Bounds on the spin states of a linear bridge between two e_g³ ions

The cluster has five orbitals and eight electrons, with model parameters in eV:
- ion A: orbitals z² and x²−y² at ε = −4.5, with z² raised by 0.5; U = 3, J = 0.5
- ligand L: orbital z at ε = −4; U = 4
- ion B: orbitals z² and x²−y² at ε = −4.5; U = 3, J = 0.5
Each atom has Σ εᵢnᵢ + U Σ nᵢ↑nᵢ↓, plus Kanamori's (U − 5J/2)nᵢnⱼ − 2J Sᵢ·Sⱼ + J(c†ᵢ↑c†ᵢ↓cⱼ↓cⱼ↑ + h.c.) for each pair of its orbitals. The hopping −t Σσ (c†ᵢσ cⱼσ + h.c.) has t = 0.6 for A(z²)–L(z) and B(z²)–L(z).

E(S) is this finite model's lowest energy with total spin S, measured from −17.5 eV, the rounded minimum without hopping. Which spin is lowest, and how much of the Hilbert space does a proof need?

Bounds are rounded outwards (lower ones down, upper ones up, after a tiny safety margin that can shift even round values). Unless stated otherwise, differences and percentages come from the printed numbers, and those marked ≤ are rounded up.

Write n(s) for an atom with n electrons and spin s. The atomic multiplets used below are
- A: 2(0) at −6.207 and −4.793; 3(1/2) at −6.5; 4(0) at −4
- L: 0(0) at 0; 1(1/2) at −4; 2(0) at −4
- B: 2(0) at −6.5 and −5.5; 3(1/2) at −7; 4(0) at −5

Sort the states of spin S into classes by the multiplet on each atom. If a state's parts have lengths xₖ, then ⟨H⟩ ≥ Σ fₖxₖ² − 2Σ τₖₗxₖxₗ, where fₖ is class k's atomic energy and τₖₗ, for l < k, is the norm of the hopping between two classes. So this comparison matrix's lowest eigenvalue bounds E(S) from below. H also conserves the parity of the electron count in each of {A(z²), L(z), B(z²)}, A(x²−y²) and B(x²−y²), so each parity sector can have its own matrix, and E(S) is at least the least of their bounds. Numerically a lowest state lies in (even, even, even) for S = 0 and 1. There the matrix has eight classes for S = 0 and three classes for S = 1.

class | A L B | f | τ to earlier rows, S = 0 | τ to earlier rows, S = 1 | x² at the bound, S = 0 | true weight
1 | 3(1/2) 2(0) 3(1/2) | 0 | – | – | 0.853 | 0.853
2 | 3(1/2) 1(1/2) 4(0) | 2 | 0.600 to 1 | 0.600 to 1 | 0.083 | 0.083
3 | 2(0) 2(0) 4(0) | 2.293 | 0.784 to 2 | no such state | 0.007 | 0.007
4 | 4(0) 1(1/2) 3(1/2) | 2.5 | 0.600 to 1 | 0.600 to 1 | 0.051 | 0.051
5 | 4(0) 2(0) 2(0) | 3 | 0.600 to 4 | no such state | 0.002 | 0.002
6 | 2(0) 2(0) 4(0) | 3.707 | 0.325 to 2 | no such state | 0.0005 | 0.0005
7 | 4(0) 2(0) 2(0) | 4 | 0.600 to 4 | no such state | 0.001 | 0.001
8 | 4(0) 0(0) 4(0) | 8.5 | 0.849 to 2, 0.849 to 4 | no such state | 0.002 | 0.002

With their entries unrounded, the matrices' lowest eigenvalues are at least −0.3333 and −0.2867. Next, keep all states below a cut in f. Alone they give an upper bound. Keeping their coupling to the rest, whose own block is replaced by floors from its comparison matrix, gives a lower bound. For S = 0 the cuts keep 4, 10 and 14 of 15 states. The last row is a verified diagonalization, and the others took 0.07 s in all.

method | E(0) | E(1)
classes by charge alone | ≥ −0.336 | ≥ −0.307
classes by multiplet | ≥ −0.334 | ≥ −0.294
classes by multiplet and parity | ≥ −0.334 | ≥ −0.287
cut at 1 eV | [−0.334, 0.001] | [−0.287, 0.001]
cut at 3 eV | [−0.334, −0.302] | [−0.287, −0.286]
cut at 6 eV | [−0.334, −0.312] | [−0.287, −0.286]
all states | [−0.3333, −0.3332] | [−0.2867, −0.2866]

For S = 0 the multiplet bound in the sector shown is tight to 10⁻⁶ eV before rounding. The ground state is a singlet, and the triplet is 46.5 to 46.7 meV higher. Given its upper bound, the rows down to classes by charge alone already exclude the other spin shown.

With every hopping scaled, the bound by multiplet and parity and a numerical eigenvector give these brackets.

factor | E(0) | E(1) | width/|E(0)|
0.25 | [−0.02031, −0.02030] | [−0.02007, −0.02006] | ≤0.05%
0.5 | [−0.08187, −0.08186] | [−0.07822, −0.07821] | ≤0.02%
1.5 | [−0.74881, −0.74880] | [−0.57747, −0.57746] | ≤0.01%
2 | [−1.29289, −1.29288] | [−0.91552, −0.91551] | ≤0.01%